Testing a local energy checked on a grid for a well between two plateaus

(a) A particle on the line has H = −d²/dx² + V with V = −(1/4) tanh³x + 60 tanh²x (ħ²/2m = 1). E₀ is its lowest energy. Put t = tanh x ∈ (−1, 1), so that t′ = 1 − t² and V = 60t² − t³/4, which tends to 241/4 on the left and 239/4 on the right. Let C be the least value of Hξ/ξ at t = −1/2, 0 and 1/2, where ξ > 0 has −ξ′/ξ = 8t − 10t³. Prove or refute the claim E₀ ≥ C.
(b) A particle on the line has H = −d²/dx² + V with V = −(1/2) tanh³x + 60 tanh²x (ħ²/2m = 1). Put t = tanh x ∈ (−1, 1), so that t′ = 1 − t² and V = 60t² − t³/2, which tends to 121/2 on the left and 119/2 on the right. The rest is as in (a).
(c) A particle on the line has H = −d²/dx² + V with V = −9 tanh³x + 60 tanh²x (ħ²/2m = 1). Put t = tanh x ∈ (−1, 1), so that t′ = 1 − t² and V = 60t² − 9t³, which tends to 69 on the left and 51 on the right. Let C be the least value of Hξ/ξ at t = −1/2, 0 and 1/2, where ξ > 0 has −ξ′/ξ = 7t − 6t³. The rest is as in (a).

Bounds are rounded outwards (lower ones down, upper ones up), and energy variances are rounded up. Gaps and percentages come from the rounded numbers as printed.

(a) The local energy is 60t² − t³/4 + (30t⁴ − 38t² + 8) − (100t⁶ − 160t⁴ + 64t²) = −100t⁶ + 190t⁴ − t³/4 − 42t² + 8, with the values
  t = −1/2: −25/16 + 95/8 + 1/32 − 21/2 + 8 = 251/32
  t = 0: 8
  t = 1/2: −25/16 + 95/8 − 1/32 − 21/2 + 8 = 249/32
so C = 249/32 = 7.78125. But at t = 1/3 it is −100/729 + 190/81 − 1/108 − 14/3 + 8 = 16133/2916, which is lower, so Barta's inequality with ξ does not give C.

Take ψ = φ = sech⁷x, so that ψ′/φ = −7t. Averaging over the normalized φ², (n + 14)⟨tⁿ⁺¹⟩ = n⟨tⁿ⁻¹⟩, so ⟨t²⟩ = 1/15 and ⟨t³⟩ = 0. Then
  kinetic = ⟨49t²⟩ = 49/15
  potential = ⟨−t³/4 + 60t²⟩ = 4
and E₀ ≤ 49/15 + 4 = 109/15 < 7.266667. That is less than C, so the claim is false.

A valid lower bound. Let E₁ be the bottom of the rest of the spectrum. The Rosen–Morse potential V₀ = 56t² has levels eₙ = 56 − (7 − n)² while 7 − n > 0, and a continuum from 56. Since
  V − V₀ = 4t² − t³/4 = t²(4 − t/4) ≥ 0
min–max gives E₁ ≥ 20. If E₁ ≥ ρ, then (H − E₀)(H − ρ) ≥ 0, so a state of mean energy η < ρ and variance σ² gives Temple's bounds η − σ²/(ρ − η) ≤ E₀ ≤ η.

For ψ = φ = (sech x)^(29/4), (H − 29/4)ψ = (3t²/16 − t³/4)φ. Averaging over the normalized φ², (n + 29/2)⟨tⁿ⁺¹⟩ = n⟨tⁿ⁻¹⟩, so ⟨t²⟩ = 2/31, ⟨t³⟩ = 0, ⟨t⁴⟩ = 12/1085, ⟨t⁵⟩ = 0 and ⟨t⁶⟩ = 8/2821. Then
  (ψ, (H − 29/4)ψ) = ⟨−t³/4 + 3t²/16⟩ = 3/248
  ‖(H − 29/4)ψ‖² = ⟨t⁶/16 − 3t⁵/32 + 9t⁴/256⟩ = 1/5642 + 27/69440 = 73/128960
so η = 29/4 + 3/248 = 1801/248 and σ² = 73/128960 − (3/248)² < 0.00042. Thus E₀ ≥ 1801/248 − 0.00042/(20 − 1801/248) > 7.262063.

So 7.262063 ≤ E₀ ≤ 7.262097, a gap of 0.00047% of the zero-point energy. Numerically (uncertified) E₀ ≈ 7.2620764. On the same scale the lower bound misses it by 0.00018%, and the upper bounds 7.266667 and 7.262097 by 0.063% and 0.00028%. C = 7.78125 lies above the numerical E₀ by 7.1% of that scale.

(b) The local energy is 60t² − t³/2 + (30t⁴ − 38t² + 8) − (100t⁶ − 160t⁴ + 64t²) = −100t⁶ + 190t⁴ − t³/2 − 42t² + 8, with the values
  t = −1/2: −25/16 + 95/8 + 1/16 − 21/2 + 8 = 63/8
  t = 0: 8
  t = 1/2: −25/16 + 95/8 − 1/16 − 21/2 + 8 = 31/4
so C = 31/4 = 7.75. But at t = 1/3 it is −100/729 + 190/81 − 1/54 − 14/3 + 8 = 8053/1458, which is lower, so Barta's inequality with ξ does not give C.

Take ψ = φ = sech⁷x, so that ψ′/φ = −7t. Averaging over the normalized φ², (n + 14)⟨tⁿ⁺¹⟩ = n⟨tⁿ⁻¹⟩, so ⟨t²⟩ = 1/15 and ⟨t³⟩ = 0. Then
  kinetic = ⟨49t²⟩ = 49/15
  potential = ⟨−t³/2 + 60t²⟩ = 4
and E₀ ≤ 49/15 + 4 = 109/15 < 7.267. That is less than C, so the claim is false.

A valid lower bound. For real W(x), integrating ‖ψ′ + Wψ‖² by parts gives H = A†A + U, with A = d/dx + W and U = V + W′ − W². As A†A ≥ 0, E₀ ≥ inf U, and a number lies under U if the difference can be written with no negative term. With W = at, U = −t³/2 + (−a² − a + 60)t² + a, and inf U is largest near a = 7.23. For W = 289t/40,
  W′ = 289/40 − 289t²/40 and W² = 83521t²/1600
  U = −t³/2 + 919t²/1600 + 289/40
  U − 289/40 = 919t²/1600 − t³/2 = t²(919/1600 − t/2) ≥ 0
so E₀ ≥ 289/40 = 7.225.

So 7.225 ≤ E₀ ≤ 7.267, a gap of 0.58% of the zero-point energy. Numerically (uncertified) E₀ ≈ 7.2620. On the same scale the lower bound misses it by 0.51%, and the upper by 0.069%. C = 7.75 lies above the numerical E₀ by 6.7% of that scale.

(c) The local energy is 60t² − 9t³ + (18t⁴ − 25t² + 7) − (36t⁶ − 84t⁴ + 49t²) = −36t⁶ + 102t⁴ − 9t³ − 14t² + 7, with the values
  t = −1/2: −9/16 + 51/8 + 9/8 − 7/2 + 7 = 167/16
  t = 0: 7
  t = 1/2: −9/16 + 51/8 − 9/8 − 7/2 + 7 = 131/16
so C = 7. But at t = 1/3 it is −4/81 + 34/27 − 1/3 − 14/9 + 7 = 512/81, which is lower, so Barta's inequality with ξ does not give C.

With W = kt² + bt + a, U = −k²t⁴ − (2bk + 2k + 9)t³ + (−2ak − b² − b + 60)t² + (2k − 2ab)t + b − a², and inf U is largest near a = −0.0752, b = 7.24 and k = −0.547. For W = −11t²/20 + 289t/40 − 3/40,
  W′ = 11t³/10 − 289t²/40 − 11t/10 + 289/40 and W² = 121t⁴/400 − 3179t³/400 + 83653t²/1600 − 867t/800 + 9/1600
  U = −121t⁴/400 + 19t³/400 + 787t²/1600 − 13t/800 + 11551/1600
  U − 36/5 = t²(t + 1)(7/20 − 121t/400) + 227t²/1600 + (31/1600 − 13t/800) ≥ 0
so E₀ ≥ 36/5 = 7.2. That exceeds C, so the claim is true here.

Upper bound. The mean energy of any trial state is at least E₀. Take ψ = φ = e^(x/12) (sech x)^(29/4), so that ψ′/φ = 1/12 − 29t/4. Averaging over the normalized φ², (n + 29/2)⟨tⁿ⁺¹⟩ = n⟨tⁿ⁻¹⟩ + (1/6)⟨tⁿ⟩, so ⟨t⟩ = 1/87, ⟨t²⟩ = 523/8091 and ⟨t³⟩ = 149/72819. Then
  kinetic = ⟨841t²/16 − 29t/24 + 1/144⟩ = 15167/4464 − 1/72 + 1/144 = 946/279
  potential = ⟨−9t³ + 60t²⟩ = −149/8091 + 10460/2697 = 31231/8091
and E₀ ≤ 946/279 + 31231/8091 = 19555/2697 < 7.25065.

A more flexible state does better. Take ψ = (1 − 2t/5)φ with φ = e^(x/2) (sech x)^(71/10), so that ψ′/φ = 81t²/25 − 73t/10 + 1/10. Averaging over the normalized φ², (n + 71/5)⟨tⁿ⁺¹⟩ = n⟨tⁿ⁻¹⟩ + ⟨tⁿ⟩, so ⟨t⟩ = 5/71, ⟨t²⟩ = 5/71, ⟨t³⟩ = 25/1917, ⟨t⁴⟩ = 25/1917 and ⟨t⁵⟩ = 625/174447. Then
  norm = ⟨4t²/25 − 4t/5 + 1⟩ = 4/355 − 4/71 + 1 = 339/355
  kinetic = ⟨6561t⁴/625 − 5913t³/125 + 26969t²/500 − 73t/50 + 1/100⟩ = 243/1775 − 219/355 + 26969/7100 − 73/710 + 1/100 = 11451/3550
  potential = ⟨−36t⁵/25 + 84t⁴/5 − 57t³ + 60t²⟩ = −100/19383 + 140/639 − 475/639 + 300/71 = 214915/58149
and E₀ ≤ (11451/3550 + 214915/58149)/(339/355) < 7.24826.

So 7.20000 ≤ E₀ ≤ 7.24826, a gap of 0.67% of the zero-point energy. Numerically (uncertified) E₀ ≈ 7.247845. On the same scale the lower bound misses it by 0.66%, and the upper bounds 7.25065 and 7.24826 by 0.039% and 0.0057%. C = 7 lies below the numerical E₀ by 3.4% of that scale.